Boundary terms in a cluster bound for the attractive Hubbard model on the square tube at n = 1/2

Spin-½ electrons move on an infinite one-dimensional lattice with sites A, B, C and D in each cell. Each cell's bonds, with the far end's cell offset in brackets, are of two types:
  α (legs): A–A(1), B–B(1), C–C(1), D–D(1)
  β (rungs): A–B, A–D, B–C, C–D
Each site has four bonds.

  H = −Σ_bonds t T_ij + Σ_sites U d_i,

with T_ij = Σ_σ (c†_iσ c_jσ + h.c.), n_i = n_i↑ + n_i↓ and d_i = n_i↑ n_i↓. Here t = 1 and U = −4. There are n = 1/2 electrons per site, or 2 per cell, and e is the ground-state energy per site.

Take the cluster A0 A1 B1 C1 D1 A2, with sites numbered 1 to 6 in that order. Sites are named by position, so B1 is site B of cell 1. Which equalities between the means of equivalent operators raise its lower bound on e most, once the weights of H's own terms are optimized?

Bounds are rounded outwards (lower ones down, upper ones up). Gaps and percentages come from the printed numbers.

Averaging a ground state over the lattice's symmetries keeps its energy and gives equivalent terms equal means. All sites are equivalent. So if a cluster operator h has the same total coefficient, for each type of term, as one cell of H − μ Σ n_i, then 4e − 2μ = ⟨h⟩, which is at least the lowest level λ of h over all sectors of particle number and Sᶻ. Each bound has its own best μ, and a cluster's means refer to a mixture of the lowest states of h with the right density. The cluster has the bonds α 12 26, β 23 25 34 45. Equal weights give
  h = −2(T_12 + T_26) − (T_23 + T_25 + T_34 + T_45) − (8/3)(d_1 + d_2 + d_3 + d_4 + d_5 + d_6) − μ[(2/3)(n_1 + n_2 + n_3 + n_4 + n_5 + n_6)],
and e ≥ −2.3814 at μ ≈ −3.05. The largest sector has 400 states. Some of the means that should agree are (uncertified)
  d_1 0.070, d_2 0.351, d_3 0.054, d_4 0.237;
  T_23 0.523, T_34 0.621;
  n_1 0.386, n_2 1.114, n_3 0.244, n_4 0.626.
The optimized weights, at μ = −3.05, round to
  h = −4(T_12 + T_26)/2 − 3.19(T_23 + T_25)/2 − 0.81(T_34 + T_45)/2 − 2.67(d_1 + d_6)/2 − 10.85 d_2 − 2.8(d_3 + d_5)/2 + 0.32 d_4 + 2.28(n_1 + n_6)/2 + 8.04 n_2 + 1.71(n_3 + n_5)/2 + 0.17 n_4.
With 0, 1, 2, … electrons the lowest levels are about 0.00, −0.69, −2.105, −2.107, −2.110, −1.82, −1.90, −1.34, −1.18, −0.65, 0.05, 6.10, 8.40. The proved minimum gives e ≥ [−2.1101 − 3.05 × 2]/4 ≥ −2.0526. A separate certificate, not shown, has less rounded coefficients, and its own minimum over all particle numbers gives −2.0519.

Upper bounds come from trial states. Uncorrelated sites, filled at random so as to minimize just the on-site terms, have energy −1. A BCS state (on-site pair amplitudes up to 0.28) gives e ≤ −1.6293. Matrix-product states of bond dimension 16, 40 and 100 give e ≤ −1.5795, −1.6210 and −1.6572. A gap is the distance from a lower bound to −1.6572, relative to the energy −1 + 1.6572 = 0.6572 gained over the uncorrelated sites.

If operators F and G are equivalent in the lattice, a multiple of F − G may be added to h, and the best one forces ⟨F⟩ = ⟨G⟩. Below, operators are averaged over the permutations generated by (3 5) and (1 6). We write S_i for the spin at i, P_ij = c†_i↑ c†_i↓ c_j↓ c_j↑ + h.c., X_ij = Σ_σ (c†_iσ c_jσ + h.c.) n_i,−σ, Y_ij = Σ_σ (c†_iσ c_jσ + h.c.)(n_i,−σ − n_j,−σ)², S_ij = ½ c†_i σ c_j + h.c. (σ being the Pauli matrices) and R_kij = c†_k↑ c†_k↓ (c_i↓ c_j↑ + c_j↓ c_i↑) + h.c. For the five types of operator whose means disagree most, among simple ones on up to three orbitals, imposing just the most violated relation gives
  T_35 − T_24, with mean 0.589: e ≥ −2.0285;
  n_4 T_35 − n_3 T_24, with mean 0.382: e ≥ −2.0370;
  Y_35 − Y_24, with mean 0.355: e ≥ −2.0357;
  R_345 − R_423, with mean 0.242: e ≥ −2.0346;
  n_4 T_23 − n_3 T_45, with mean 0.191: e ≥ −2.0450.
Each step below makes such trials and keeps the best, reoptimizing all coefficients. An arrow is a translation, and ~ another symmetry.
step | F | G | their sites | ⟨F⟩, ⟨G⟩ before | both after | lower bound | its rise as a share of the starting gap
1 | T_35 | T_24 | B1 D1 ~ A1 C1 | 0.802, 0.213 | 0.406 | −2.0285 | 5.9%
2 | Y_34 | Y_23 | B1 C1 ~ A1 B1 | 0.521, 0.353 | 0.355 | −2.0238 | 1.2%
3 | n_3 n_5 | n_2 n_4 | B1 D1 ~ A1 C1 | 0.351, 0.218 | 0.240 | −2.0184 | 1.4%
4 | X_24 | X_35 | A1 C1 ~ B1 D1 | 0.112, 0.029 | 0.107 | −2.0156 | 0.7%
5 | X_34 | X_32 | B1 C1 ~ B1 A1 | 0.253, 0.188 | 0.205 | −2.0107 | 1.2%
6 | X_43 | X_32 | C1 B1 ~ B1 A1 | 0.255, 0.205 | 0.210 | −2.0079 | 0.7%
7 | X_14 | X_41 | A0 C1 ~ C1 A0 | −0.004, −0.041 | −0.013 | −2.0066 | 0.3%
8 | R_235 | R_435 | A1 B1 D1 ~ C1 B1 D1 | 0.156, 0.104 | 0.154 | −2.0059 | 0.2%
9 | R_235 | R_324 | A1 B1 D1 ~ B1 A1 C1 | 0.154, 0.129 | 0.139 | −2.0052 | 0.2%
10 | X_21 | X_12 | A1 A0 ~ A0 A1 | 0.268, 0.251 | 0.264 | −2.0023 | 0.7%
11 | P_35 | P_24 | B1 D1 ~ A1 C1 | 0.085, 0.060 | 0.062 | −2.0020 | 0.1%
12 | X_35 | X_42 | B1 D1 ~ C1 A1 | 0.112, 0.100 | 0.108 | −2.0018 | 0.1%
13 | S_3·S_25 | S_3·S_45 | B1 A1 D1 ~ B1 C1 D1 | −0.035, −0.042 | −0.037 | −2.0015 | 0.1%
14 | X_13 | X_31 | A0 B1 ~ B1 A0 | 0.132, 0.125 | 0.129 | −2.0014 | 0.03%

At step 10 the largest mismatch, 0.039 between P_35 and P_24, would have gained 0.0007, against 0.0029 for the one kept.

Optimizing the weights of H's terms imposes 7 relations and gives −2.0519. Whole families add to that:
family | more relations | lower bound | share of that gap closed
+ R_kij | 5 | −2.0233 | 7.2%
+ Y_ij | 2 | −2.0271 | 6.3%
+ X_ij | 8 | −2.0272 | 6.3%
+ S_k·S_ij | 5 | −2.0280 | 6.1%
+ T_ij | 1 | −2.0285 | 5.9%
+ S_i·S_j | 2 | −2.0285 | 5.9%
+ n_k S_i·S_j | 5 | −2.0336 | 4.6%
+ n_k T_ij | 5 | −2.0341 | 4.5%
+ P_ij | 2 | −2.0383 | 3.4%
+ d_k T_ij | 5 | −2.0397 | 3.1%
+ n_i n_j | 2 | −2.0464 | 1.4%
+ d_k S_i·S_j | 5 | −2.0466 | 1.3%
+ n_i d_j | 8 | −2.0471 | 1.2%
+ n_k n_i n_j | 2 | −2.0492 | 0.7%
+ d_i d_j | 2 | −2.0506 | 0.3%
+ the families on up to two orbitals together | 27 | −2.0016 | 13%
+ the families on up to three orbitals together | 59 | −2.0000 | 13%
The first eight families' largest mismatches at the optimized weights are R_345 0.275 against R_423 0.033; Y_35 0.429 against Y_24 0.074; X_35 0.203 against X_42 0.022; S_4·S_23 −0.018 against S_3·S_25 −0.089; T_35 0.802 against T_24 0.213; S_2·S_4 −0.006 against S_3·S_5 −0.046; n_3 S_4·S_5 −0.0004 against n_2 S_3·S_4 −0.026; n_4 T_35 0.341 against n_3 T_24 −0.041.
The last row took 1 s from a warm start, and the 14 chosen relations reach 97% of its gain over their starting point.

The gap 0.3428 of the best bound splits among the terms of H by the difference of their uncertified means:
term | coefficient per site | mean in the bound | in the best trial state | part of the gap
d_i | −4 | 0.1177 | 0.1523 | −0.138
T_ij on α bonds | −1 | 0.8540 | 0.5106 | 0.343
T_ij on β bonds | −1 | 0.6750 | 0.5373 | 0.138

Result: −2.0000 ≤ e ≤ −1.6572, a gap of 52%. The lower bound comes from adding the families on up to three orbitals together, by a separate certificate that is not shown. The best mean-field energy found, −1.6293, is too high by 0.0279 to 0.3707.